Ground-state bootstrap of two coupled Kerr oscillators with one-photon driving

Bosonic modes a and b have, with no cut-off on the number of quanta,
  H = a†²a² + a†a − 3(a† + a) + b†²b² + b†b − 3(b† + b) + 0.25(a†²b + b†a²) − 2(a†b† + ab).
Bound its lowest eigenvalue E₀ on both sides.

Bounds, including derived ones, are rounded outwards (lower ones down, upper ones up). Widths and growth factors come from the printed numbers, and keep two significant digits.

Means are taken in a ground state, averaged over complex conjugation, so they are real. The equations of motion are
  [a, H] = 2a†a² + 0.5a†b + a − 2b† − 3
  [b, H] = 2b†b² + 0.25a² − 2a† + b − 3
Stationarity, ⟨[O, H]⟩ = 0, gives
  O = a: 2⟨a†a²⟩ + 0.5⟨b†a⟩ + ⟨a⟩ − 2⟨b⟩ − 3 = 0
  O = b: 2⟨b†b²⟩ + 0.25⟨a²⟩ − 2⟨a⟩ + ⟨b⟩ − 3 = 0
  O = a²: 4⟨a†a³⟩ + ⟨a†ab⟩ + 4⟨a²⟩ − 4⟨b†a⟩ − 6⟨a⟩ + 0.5⟨b⟩ = 0
  O = a†b: −2⟨a†b†a²⟩ + 2⟨b†²ab⟩ + 0.25⟨a†a²⟩ − 0.5⟨b†ab⟩ − 2⟨a²⟩ + 2⟨b²⟩ − 3⟨a⟩ + 3⟨b⟩ = 0
  O = ab: 2⟨a†a²b⟩ + 2⟨b†ab²⟩ + 0.25⟨a³⟩ + 0.5⟨b†²a⟩ − 2⟨a†a⟩ + 2⟨ab⟩ − 2⟨b†b⟩ − 3⟨a⟩ − 3⟨b⟩ − 2 = 0
No operator lowers the ground energy, so ⟨O†[H, O]⟩ ≥ 0:
  O = a: −2⟨a†²a²⟩ − 0.5⟨b†a²⟩ − ⟨a†a⟩ + 2⟨ab⟩ + 3⟨a⟩ ≥ 0
  O = a†: 2⟨a†²a²⟩ + 0.5⟨b†a²⟩ + 5⟨a†a⟩ − 2⟨ab⟩ − 3⟨a⟩ + 1 ≥ 0
  O = b: −2⟨b†²b²⟩ − 0.25⟨b†a²⟩ + 2⟨ab⟩ − ⟨b†b⟩ + 3⟨b⟩ ≥ 0
  O = b†: 2⟨b†²b²⟩ + 0.25⟨b†a²⟩ − 2⟨ab⟩ + 5⟨b†b⟩ − 3⟨b⟩ + 1 ≥ 0
  O = a†a: −⟨b†a²⟩ + 2⟨ab⟩ + 3⟨a⟩ ≥ 0
  O = a†b: 2⟨a†²b†a²b⟩ − 2⟨a†b†²ab²⟩ − 0.25⟨a†b†a³⟩ + 0.5⟨b†²a²b⟩ + 2⟨a†a²b⟩ + 4⟨a†b†ab⟩ − 2⟨b†ab²⟩ − 2⟨b†²b²⟩ − 0.25⟨b†a²⟩ + 3⟨a†ab⟩ − 3⟨b†ab⟩ + 4⟨ab⟩ + 3⟨b⟩ ≥ 0

For a short certificate, H equals −13.97 + v†Gv, where the positive pivots of G's Gaussian elimination show that it is a sum of squares:
  v = (a², b†b, a†a, b, a, b†, a†, 1), G = [0.5251, 0, 0, 0.25, −0.8721, 0, 0, 0.1951; 0, 1, 0, 0.7184, 0.3487, −0.7184, −0.3487, −1.784; 0, 0, 0.4749, 0.2834, 1.0031, −0.2834, −0.131, −1.89; 0.25, 0.7184, 0.2834, 2.6144, −0.096, 0, −0.9267, −4.057; −0.8721, 0.3487, 1.0031, −0.096, 3.9385, −1.0733, −0.1951, −4.548; 0, −0.7184, −0.2834, 0, −1.0733, 0.9536, 0.096, 1.7754; 0, −0.3487, −0.131, −0.9267, −0.1951, 0.096, 0.3666, 1.679; 0.1951, −1.784, −1.89, −4.057, −4.548, 1.7754, 1.679, 12.6498], pivots ≈ 0.53, 1.0, 0.47, 1.8, 0.095, 0.0031, 0.0028, 0.038
So E₀ ≥ −13.97.

By themselves, squares O†O with O above degree 2 add nothing, since their leading terms can't cancel. They count in the rows that impose both ⟨O†O⟩ ≥ 0 and ⟨O†[H, O]⟩ ≥ 0. The table has the least and greatest ⟨H⟩ that the constraints allow, for all O up to a degree, from exactly checked semidefinite duals. The width between them is relative to 1.44, the best upper bound's gain over the best coherent state, whose energy is about −12.284.

constraints | free moments | lower | upper | width | seconds
squares only | 37 | −13.7267 | none | — | 0.04
both, degree 2 | 55 | −13.7267 | −13.35 | 0.26 | 0.1
both, degree 3 | 126 | −13.7248759 | −13.724837 | 2.7×10⁻⁵ | 2
both, degree 4 | 236 | −13.72486958 | −13.72486956 | 1.4×10⁻⁸ | 21

A trial state with 30 oscillator states a mode gives E₀ ≤ −13.72486957. With constraints left out at degree 3, each bound's distance from the opposite end of the best interval, [−13.72486958, −13.72486957], grows by the factor in brackets:

restriction | lower | upper
O above degree 2 only annihilates | −13.7259 (×160) | −13.704 (×640)
O above degree 2 has at most one creation operator | −13.72518 (×49) | −13.7226 (×70)
no O above degree 2 mixes modes | −13.72535 (×76) | −13.7207 (×130)
⟨O†[H, O]⟩ ≥ 0 only to degree 2, stationarity kept | −13.724962 (×15) | −13.7234 (×45)
⟨O†O⟩ only to degree 2 | −13.7262 (×210) | −13.710 (×460)

With ⟨H⟩ at most the trial state's energy, the constraints bound other means, beside uncertified values.

mean of | certified at degree 3 | an optimum with squares only
a†a | [1.69888, 1.69890] | 1.70
b†b | [1.75256, 1.75258] | 1.75
a†²a² | [2.15167, 2.15171] | 2.15
a† + a | [2.46036, 2.46038] | 2.46
a†² + a² | [2.29460, 2.29465] | 2.29
a†b + b†a | [2.81519, 2.81523] | 2.81
a†b† + ab | [3.66037, 3.66040] | 3.66
a†b†ab | [3.40467, 3.40470] | 3.41

The best coherent state, rounded to a = 1.2 and b = 1.2, gives E₀ ≤ −12.268. The ratio ⟨a†²a²⟩/⟨a†a⟩² is in [0.7454, 0.7456], so the number distribution is narrower than Poisson's. The variance of a + a† is in [0.6388, 0.6391], below the vacuum's 1. The covariance of a†a and b†b is positive, in [0.42721, 0.42732].